Spin conditions in density-matrix bounds: TeS at 4.5 Å, (8e, 6o)

The bond is stretched from 2.25 to 4.5 Å. H is the Coulomb Hamiltonian of 8 electrons in the 6 natural orbitals of a CASSCF/def2-SVP (core potential on Te) solution, averaged equally over ³A₂ and ¹A₂, with 16 inner orbitals (9 a₁, 1 a₂, 3 b₁, 3 b₂) kept full. This finite model is defined by its integrals in double precision, and its lower bounds say nothing about the continuum.

Orbitals (C2v labels; main atomic weights):
1 (b₁): S 3pπ
2 (b₂): Te 5pπ
3 (a₁): σ; S 3p 50%, Te 5p 49%
4 (b₁): Te 5pπ
5 (b₂): S 3pπ
6 (a₁): σ*; Te 5p 50%, S 3p 50%

The determinant Φ with occupations |222110⟩ and unpaired spins up lies at −664.2039 hartree. E is H's lowest triplet eigenvalue, in millihartree (mEh) from there, and −E will be called the correlation energy. How much does each way of imposing the spin tighten the lower bound, and can the bounds order the triplet and the singlet of this H?

Energy bounds are rounded outwards (lower ones down, upper ones up). The gaps and percentages that follow come from the printed numbers.

⟨H⟩ is linear in the one- and two-electron density matrices (the moments), so its minimum under conditions that every state obeys is a lower bound, here certified in interval arithmetic. The minimizing moments are called the optimum. With annihilators a, occupations n = a†a and their total N, ⟨B†B⟩ ≥ 0 for any linear combination B of monomials aa (D), a†a† (Q) or a†a (G). For aaa (T1) or a†aa (T2), the three-electron terms cancel in ⟨B†B + BB†⟩ ≥ 0. T2′ is ⟨B†B + CC†⟩ ≥ 0, where C is of type a†aa and B adds single annihilators to it.

Full CI (28 ³A₂ functions) gives a state Ψ with the leading weights |221111⟩ 0.484, |222110⟩ 0.295, |220112⟩ 0.219, |111221⟩ 0.00090, |112220⟩ 0.00057, |110222⟩ 0.00042 and occupations 1.998, 1.998, 1.076, 1.002, 1.002, 0.924. With such a weight, Φ may lie well above the Hartree–Fock determinant, which would make relative gaps look smaller. Another triplet lies only about 0.58 mEh higher, so an optimum may resemble a mixture of states more than Ψ. Ψ proves E ≤ −152.163 and is numerically exact, so a lower bound's gap to that is its own slack. The lowest singlet (¹A₂, led by |222110⟩ 0.433, |220112⟩ 0.322) is at most −152.464 and the lowest quintet (⁵B₂, led by |122111⟩ 0.515, |121112⟩ 0.409) is at most −151.8.

With only ⟨X(N − 8)⟩ = 0, for X = 1 or a†a, every spin is admitted, so the singlet caps the bound at −152.464. ⟨X(S_z − 1)⟩ = 0 admits every S ≥ 1. ⟨S²⟩ = 2 on spin-averaged moments admits mixtures, such as 2/3 singlet and 1/3 quintet (2/3×0 + 1/3×6 = 2). Those trial states give 2/3×(−152.464) + 1/3×(−151.8) ≈ −152.2, which is close to E. One can also fix ⟨S²⟩ together with any S_z of the triplet. In the top component, S_z = 1, which is Ψ's and has 5 ↑ and 3 ↓ electrons, ⟨S₋S₊⟩ = 2 − 1×2 = 0, so ⟨XS₊⟩ = 0 as well.

Lower bounds on E, with gaps over the correlation energy:
imposed | moments | DQG | DQG+T1 | DQG+T1+T2′ | seconds | ⟨S²⟩ at DQG
no spin | 120 | −153.853 (1.1%) | −153.709 (1.0%) | −152.805 (0.42%) | 0.04/0.06/0.3 | 3.01
S², averaged | 120 | −153.842 (1.1%) | −153.709 (1.0%) | −152.787 (0.41%) | 0.04/0.08/0.3 | 2.00
S_z = 1 alone | 276 | −153.237 (0.71%) | −152.817 (0.43%) | −152.415 (0.17%) | 0.08/0.2/0.9 | 3.26
S², S_z = 0 | 276 | −153.841 (1.1%) | −153.703 (1.0%) | −152.770 (0.40%) | 0.1/0.2/0.7 | 2.00
S², S_z = 1, S₊ | 276 | −152.560 (0.26%) | −152.394 (0.15%) | −152.272 (0.072%) | 0.08/0.2/0.8 | 2.00

The top component closes 76% of the averaged DQG gap.

With S_z = 1 alone, the DQG optimum breaks ⟨XS₊⟩ = 0 for X = a†₄↓a₄↑.
term of XS₊ | Ψ | that optimum
a†₁↑a†₄↓a₄↑a₁↓ | 0.000 | −0.003
a†₂↑a†₄↓a₄↑a₂↓ | 0.000 | 0.017
a†₃↑a†₄↓a₄↑a₃↓ | 0.000 | 0.027
n₄↓ − n₄↑n₄↓ | 0.241 | 0.238
a†₄↓a†₅↑a₅↓a₄↑ | −0.242 | −0.016
a†₄↓a†₆↑a₆↓a₄↑ | 0.000 | 0.099
sum | −0.001 (0 before rounding) | 0.362

Even in the top component, the DQG optimum violates T1, for example on orbitals 1 [S 3pπ] and 4 [Te 5pπ]. For B = a₄↓a₄↑a₁↓ (braces are anticommutators), {B†, B} = n₁↓n₄↑n₄↓ + (1−n₁↓)(1−n₄↑)(1−n₄↓) = 1 − n₁↓ − n₄↑ − n₄↓ + n₁↓n₄↑ + n₁↓n₄↓ + n₄↑n₄↓ has the rounded mean 0.000 in Ψ, but −0.036 in that optimum. Alone, this inequality gives E ≥ −152.539, closing 5.3% of the gap.

There too, the DQG optimum violates T2, for example on orbitals 3 [σ], 4 [Te 5pπ] and 6 [σ*]. Take B₁ = a†₄↑a₆↓a₆↑ and B₂ = a†₄↓a₆↓a₃↓.
rounded mean of | Ψ | DQG
{B₁†, B₁} = (1−n₄↑)n₆↑n₆↓ + n₄↑(1−n₆↑)(1−n₆↓) = n₄↑ − n₄↑n₆↑ − n₄↑n₆↓ + n₆↑n₆↓ | 0.296 | 0.241
{B₂†, B₂} = n₃↓(1−n₄↓)n₆↓ + (1−n₃↓)n₄↓(1−n₆↓) | 0.242 | 0.059
{B₁†, B₂} = [n₆↓ + (1−n₆↓)]a†₄↓a†₆↑a₄↑a₃↓ = a†₄↓a†₆↑a₄↑a₃↓ | 0.267 | 0.175
In the last column the cross term's size exceeds the Cauchy–Schwarz limit √(0.241×0.059) = 0.119. For B = B₁ − 2B₂, ⟨B†B + BB†⟩ = 0.241 + 4×0.059 − 4×0.175 = −0.223, against 0.196 in Ψ. Alone, this 2×2 block gives E ≥ −152.497, closing 16% of the gap.

With averaged moments, the DQG optimum violates T1, for example on orbitals 3 [σ] and 6 [σ*]. For B = a₆↓a₆↑a₃↑, {B†, B} = n₃↑n₆↑n₆↓ + (1−n₃↑)(1−n₆↑)(1−n₆↓) = 1 − n₃↑ − n₆↑ − n₆↓ + n₃↑n₆↑ + n₃↑n₆↓ + n₆↑n₆↓ has the rounded mean 0.000 in the averaged Ψ, but −0.043 in that optimum.

The singlet is bounded with averaged moments and ⟨S²⟩ = 0. With the top component's bounds and the two trial energies, that encloses its height above the triplet.
conditions | singlet ≥ | at least | at most
DQG | −152.881 | −152.881 − (−152.163) = −0.718 | −152.464 − (−152.560) = 0.096
DQG+T1 | −152.773 | −152.773 − (−152.163) = −0.610 | −152.464 − (−152.394) = −0.070
DQG+T1+T2′ | −152.538 | −152.538 − (−152.163) = −0.375 | −152.464 − (−152.272) = −0.192
DQG+T1 proves that the singlet is the lower of the two in these orbitals, and the last rung pins the splitting to a width of 0.183, or 61% of the trial energies' difference.